Delsarte–Yudin and Cohn–Woo three-point bounds for 10 particles on the sphere S² with the Gaussian core exp(−4r²)

N = 10 classical particles lie on the unit sphere in ℝ³, and r is the chord between two. The energy E sums exp(−4r²) over all 45 pairs, and E₀ is its minimum.

Bounds are rounded outwards (lower ones down, upper ones up). The percentages that pairs and triples leave or close come from the printed bounds.

With t = x·y = 1 − r²/2, a pair has f(t) = exp(8t − 8). The zonal polynomials of S² are P₁ = t, P₂ = (3t² − 1)/2, P₃ = (5t³ − 3t)/2, P₄ = (35t⁴ − 30t² + 3)/8, P₅ = (63t⁵ − 70t³ + 15t)/8, … By the addition theorem, each structure factor S_k = 1 + (1/5) Σ_pairs P_k(t) is a sum of squares. For h = Σ c_k P_k,
E = 50 c₀ − 5 h(1) + Σ_pairs (f − h) + 5 Σ_(k≥1) c_k S_k,
so E₀ ≥ 50 c₀ − 5 h(1) if h ≤ f and c₁, c₂, … ≥ 0.

Where should h touch f? The uniform moments are ⟨t^j⟩ = 0, 1/3, 0, 1/5, 0, … If S₁ to S_m vanished, a particle's 9 partners would have Σ t^j = 10⟨t^j⟩ − 1 = −1, 7/3, −1, 1, −1, … up to j = m. Rule m, the Gauss or Radau quadrature for these sums, puts w partners at each root t of a polynomial. As f's derivatives are nonnegative, its Hermite interpolant there is an h ≤ f. Each has c_k ≥ 0, and proves E₀ ≥ 5 Σ w f. The last column is the rule's own 1 + Σ w P_(m+1)(t), which no real configuration can make negative. All entries are calculated from the unrounded t and w.
m | polynomial | t (w) | f(t) | lower bound | S_(m+1)
1 | 9t + 1 | −1/9 (9) | 0.0001379 | 0.006 | −3.3
2 | (t + 1)(6t − 1) | −1 (2.14), 1/6 (6.86) | 1.125×10⁻⁷, 0.001273 | 0.043 | −2.8
3 | 9t² + 3t − 2 | −2/3 (4), 1/3 (5) | 1.620×10⁻⁶, 0.004828 | 0.1207 | −0.65
4 | (t + 1)(5t² + t − 1) | −1 (0.56), −0.558 (3.79), 0.358 (4.66) | 1.125×10⁻⁷, 3.855×10⁻⁶, 0.005893 | 0.1373 | 2.1
At m = 5, 5t³ + 15t² + 3t − 3 has a root outside (−1, 1). Rule 4 has S₆ = 3.6, S₇ = −1.3, S₈ = 0.61, S₉ = 0.67, S₁₀ = 1.4. Imposing S_k ≥ 0 up to k = 18 gives 0.1409.

For an explicit h of degree 4, round the nodes to −1, −0.55, −0.55, 0.35, 0.35 (doubled where h is tangent). Calculated unrounded and shown to 5 decimals (or to one digit where that would give 0), f's divided differences are
order 0: 1×10⁻⁷, 4×10⁻⁶, 4×10⁻⁶, 0.00552, 0.00552
order 1: 0.00001, 0.00003, 0.00612, 0.04413
order 2: 0.00005, 0.00677, 0.04223
order 3: 0.00497, 0.0394
order 4: 0.0255
h = 1×10⁻⁷ + 0.00001(t + 1) + 0.00005(t + 1)(t + 0.55) + 0.00497(t + 1)(t + 0.55)² + 0.0255(t + 1)(t + 0.55)²(t − 0.35)
= −0.00116 + 0.00226t + 0.02752t² + 0.0496t³ + 0.0255t⁴
= 0.01312 + 0.03203 P₁ + 0.03292 P₂ + 0.01984 P₃ + 0.00583 P₄.
Here f − h = (t + 1)(t + 0.55)²(t − 0.35)² f⁽⁵⁾(ξ)/120 ≥ 0, h(1) = 0.1037 and E₀ ≥ 0.137.

Could real particles follow rule 4? Call its shells A, B, C. The polynomials ℓ_a = Σ ℓ_ak P_k that are 1 on shell a and 0 on the others are 0.2222 + 0.3333 P₁ + 1.1111 P₂, 0.0616 − 1.5851 P₁ − 1.6466 P₂, 0.7162 + 1.2517 P₁ + 0.5355 P₂. Sums of their products would be uniform averages, so a pair in shell c, at t, would carry 10 Σ ℓ_ak ℓ_bk P_k(t)/n_k − ℓ_a(1)δ_bc − ℓ_b(1)δ_ac triangles with the other sides a and b, where n_k = 1, 3, 5 counts harmonics. The table uses the unrounded t and ℓ, and takes each triangle on one of its sides.
ab on c | Gram determinant | count
AA on A | −4 | −0.741
AB on A | −2.428 | 1.409
AC on A | −0.412 | −1.113
BB on A | −1.247 | −2.914
BC on A | −0.04 | 5.291
CC on A | −0.513 | 0.48
BB on B | −0.283 | 1.526
BC on B | 0.472 | 1.687
CC on B | 0.288 | 2.195
CC on C | 0.707 | 1.817
The count is negative for AA on A, AC on A and BB on A. The count is positive, although a negative determinant forbids the triangle, for AB on A, BC on A, CC on A and BB on B.

For three distinct particles x, y, z let u = x·y, v = x·z, p = y·z − uv and q = (1 − u²)(1 − v²). The zonal polynomials of the azimuths about x become Q₀ = 1, Q₁ = p, Q₂ = 2p² − q, Q₃ = 4p³ − 3pq, Q₄ = 8p⁴ − 8p²q + q², Q₅ = 16p⁵ − 20p³q + 5pq², … Averaged over triples, M_k[i, j] = 8⟨u^i v^j Q_k⟩ + ⟨u^(i+j) (1 − u²)^k⟩ is positive semidefinite, by the same addition theorem, and the Gram determinant requires q ≥ p². A semidefinite program adds this up to total degree D, and interval arithmetic verifies its bound.
D | moments | nearest shells t (w) with w > 0.06, uncertified | lower bound | seconds
8 | 40 | …, −0.76 (1.1), −0.67 (0.8), −0.42 (2.2), 0.25 (0.4), 0.38 (4.1) | 0.1449 | 0.2
10 | 66 | …, −0.74 (1.4), −0.51 (2.3), −0.05 (0.7), 0.36 (3.4), 0.44 (0.8) | 0.15305 | 0.3
12 | 101 | …, −0.58 (2.2), −0.33 (0.8), 0.1 (0.8), 0.38 (3.6), 0.48 (0.3) | 0.15496 | 0.7
14 | 146 | …, −0.62 (1.8), −0.4 (1.1), −0.05 (0.5), 0.25 (1.2), 0.41 (3.1) | 0.15591 | 8.9
16 | 203 | …, −0.52 (1.9), −0.25 (0.5), 0.05 (0.5), 0.28 (1.3), 0.41 (2.9) | 0.156505 | 6.6
At D = 16 the partners aren't all resolved into sharp shells. Each t is a group's mean, and the rms spread about the means is 0.02.

The best of 1000 numerical descents has, numerically, the point group D4d and 2 kinds of site (8 + 2). Its pairs lie at t = −1 (×1), −0.761 (×8), −0.634 (×4), −0.428 (×8), 0.183 (×8), 0.395 (×8), 0.428 (×8), where f = 1.125×10⁻⁷, 7.632×10⁻⁷, 2.105×10⁻⁶, 1.094×10⁻⁵, 0.001451, 0.007883, 0.01028 (at the unrounded t). Its verified energy gives 0.156505 ≤ E₀ ≤ 0.157039. Pairs alone leave 10% of the upper bound. Triples close 24.8% of that at D = 8, 75.3% at D = 10, 87.1% at D = 12, 93.0% at D = 14 and 96.7% at D = 16, leaving 0.34%.

At D = 10 the gain over pairs (uncertified) falls to 94% without M₀, 11% without M₁, 44% without M₂, 73% without M₃ and 93% without M₄. It stays above 95% without any one of q ≥ p² and M₅. At D = 16, S₁ to S₈ are 0.0019, 0.0043, 0.0014, 0.085, 2.4, 2.2, 0.27, 0.40 in the relaxed optimum and 0, 0.0039, 0, 0.046, 2.6, 2.1, 0.18, 0.50 in the trial. On the trial, the certificate's slack comes from penalized triangles (51%), M₃ (20%), M₂ (10%), M₄ (9%) and smaller terms (10%). No pair's slack can exceed the gap, so interval bounds on it show that a ground state has every r ≥ 0.29.